The equation of state of the extended Hubbard model on a branched chain with five sites per cell

Spin-½ electrons move on an infinite one-dimensional lattice with sites A, B, C, D and E in each cell. Each cell's bonds, with the far end's cell offset in brackets, are of three types:
  α: A–D, B–E
  β: B–C, C–D(1)
  γ: B–D
Coordination numbers are 1 for A and E, 3 for B and D, and 2 for C.

  H = Σ_bonds [−t T_ij + V n_i n_j] + Σ_sites U d_i,

with T_ij = Σ_σ (c†_iσ c_jσ + h.c.), n_i = n_i↑ + n_i↓ and d_i = n_i↑ n_i↓. Here t = 1, V = 2 and U = 3. Let e(n) be the ground-state energy per site at n electrons per site. What do bounds on it prove about the chemical potential, the charge gap at n = 4/5 and phase separation?

Bounds are rounded outwards (lower ones down, upper ones up), and a tiny safety margin can shift even round values. Percentages come from the printed numbers.

Lower bounds come from Anderson's argument. In a symmetry-averaged state equivalent terms have equal means, so one cell of H − μ Σ n_i has the same mean as any cluster operator h with the same total coefficient for each type of term. That mean is at least the lowest level of h over all particle numbers. The equivalent sites are A ~ E and B ~ D. The coefficients are optimized on the sites B0 C0 D0 E0, and then on B0 C0 A1 B1 C1 D1 E1 D2, there with T_ij and S_i·S_j allowed on further pairs (S_i the spin at i), in 5 s a point. Sites are named by position, so B1 is site B of cell 1. Upper bounds are from matrix-product states of bond dimension up to 56. The gap between the two is given relative to the energy that the upper bound gains over uncorrelated sites, filled at random so as to minimize just the on-site terms.

At n = 4/5, with sites numbered from 1 as listed, the coefficients on four sites, at μ = 2.73, round to
  h = −2 T_14 − 2 T_12 − T_13 + 6 d_4 + 5.92 d_1 + 0.08 d_3 + 3 d_2 + 4 n_1 n_4 + 4 n_1 n_2 + 2 n_1 n_3 − 5.46 n_4 − 4.7 n_1 − 0.76 n_3 − 2.73 n_2.
With 0, 1, 2, … electrons the lowest levels are about 0.00, −7.57, −11.327, −11.329, −11.326, −11.25, −10.33, 5.83, 27.70. The proved minimum gives e ≥ [−11.3291 + 2.73 × 4]/5 ≥ −0.0819. A separate certificate, not shown, has less rounded coefficients, and its own minimum over all particle numbers gives −0.0818.

The table's other lower bounds, including all those on 8 sites, come from separate certificates that are not shown. Unless stated otherwise, what follows uses the better lower bound in each row. Each certificate holds at every density, as a line of slope μ below e(n).
n | lower bound, 4 sites | lower bound, 8 sites | upper bound | uncorrelated sites | gap | the better bound's line
1/5 | −0.4607 | −0.4108 | −0.3957 | 0.0800 | 3.2% | −0.1162 − 1.473n
2/5 | −0.6120 | −0.5356 | −0.5220 | 0.3200 | 1.6% | −0.5692 + 0.084n
4/5 | −0.0818 | −0.0221 | −0.0093 | 1.2800 | 0.99% | −2.0813 + 2.574n
1 | 0.5467 | 0.5930 | 0.6058 | 2.0000 | 0.92% | −2.877 + 3.47n
6/5 | 1.3115 | 1.3468 | 1.3515 | 3.4800 | 0.22% | −5.366 + 5.594n
8/5 | 4.8792 | 4.9565 | 4.9602 | 6.9200 | 0.19% | −14.9459 + 12.439n
9/5 | 7.7057 | 7.7405 | 7.7437 | 8.8800 | 0.28% | −19.8157 + 15.309n
Exactly, e(0) = 0 and e(2) = 11.

Since e is convex, its slopes on either side of n lie between those of any chords to a lower and a higher density. The best chords give:
  n = 1/5: μ ≥ (−0.4108 − 0)/0.2 ≥ −2.06 and μ ≤ (−0.5220 + 0.4108)/0.2 ≤ −0.55
  n = 2/5: μ ≥ (−0.5356 + 0.3957)/0.2 ≥ −0.70 and μ ≤ (−0.0093 + 0.5356)/0.4 ≤ 1.32
  n = 4/5: μ ≥ (−0.0221 + 0.5220)/0.4 ≥ 1.24 and μ ≤ (0.6058 + 0.0221)/0.2 ≤ 3.14
  n = 1: μ ≥ (0.5930 + 0.0093)/0.2 ≥ 3.01 and μ ≤ (1.3515 − 0.5930)/0.2 ≤ 3.80
  n = 6/5: μ ≥ (1.3468 − 0.6058)/0.2 ≥ 3.70 and μ ≤ (4.9602 − 1.3468)/0.4 ≤ 9.04
  n = 8/5: μ ≥ (4.9565 − 1.3515)/0.4 ≥ 9.01 and μ ≤ (7.7437 − 4.9565)/0.2 ≤ 13.94
  n = 9/5: μ ≥ (7.7405 − 4.9602)/0.2 ≥ 13.90 and μ ≤ (11 − 7.7405)/0.2 ≤ 16.30
The charge gap at n = 4/5, the jump of the slope, is at most 3.14 − 1.24 = 1.9. Chords cannot show that it is positive.

If two densities coexist, e is linear between them. That rules out these pairs, and any that enclose them:
  0 and 2/5: mixed with weights 1/2 and 1/2, they have energy at least −0.2678, but e(1/5) ≤ −0.3957;
  1/5 and 4/5: mixed with weights 2/3 and 1/3, they have energy at least −0.2813, but e(2/5) ≤ −0.5220;
  2/5 and 1: mixed with weights 1/3 and 2/3, they have energy at least 0.2168, but e(4/5) ≤ −0.0093;
  4/5 and 6/5: mixed with weights 1/2 and 1/2, they have energy at least 0.6623, but e(1) ≤ 0.6058;
  1 and 8/5: mixed with weights 2/3 and 1/3, they have energy at least 2.0475, but e(6/5) ≤ 1.3515;
  6/5 and 9/5: mixed with weights 1/3 and 2/3, they have energy at least 5.6092, but e(8/5) ≤ 4.9602;
  8/5 and 2: mixed with weights 1/2 and 1/2, they have energy at least 7.9782, but e(9/5) ≤ 7.7437.

At a given μ the density minimizes e − μn. A line a + sn and a trial value Φ of e − μn then require a + (s − μ)n ≤ Φ.
  At μ = 2 the state with n = 4/5 reaches −1.6093, so n ≥ (−1.6093 + 0.5692)/(0.084 − 2) ≥ 0.54 and n ≤ (−1.6093 + 2.0813)/(2.574 − 2) ≤ 0.83.
  At μ = 5 the state with n = 6/5 reaches −4.6485, so n ≥ (−4.6485 + 2.8770)/(3.47 − 5) ≥ 1.15 and n ≤ (−4.6485 + 5.3660)/(5.594 − 5) ≤ 1.21.
  At μ = 8.5 the state with n = 6/5 reaches −8.8485, so n ≥ (−8.8485 + 5.3660)/(5.594 − 8.5) ≥ 1.19 and n ≤ (−8.8485 + 14.9459)/(12.439 − 8.5) ≤ 1.55.
  At μ = 12 the state with n = 8/5 reaches −14.2398, so n ≥ (−14.2398 + 5.3660)/(5.594 − 12) ≥ 1.38 and n ≤ (−14.2398 + 14.9459)/(12.439 − 12) ≤ 1.61.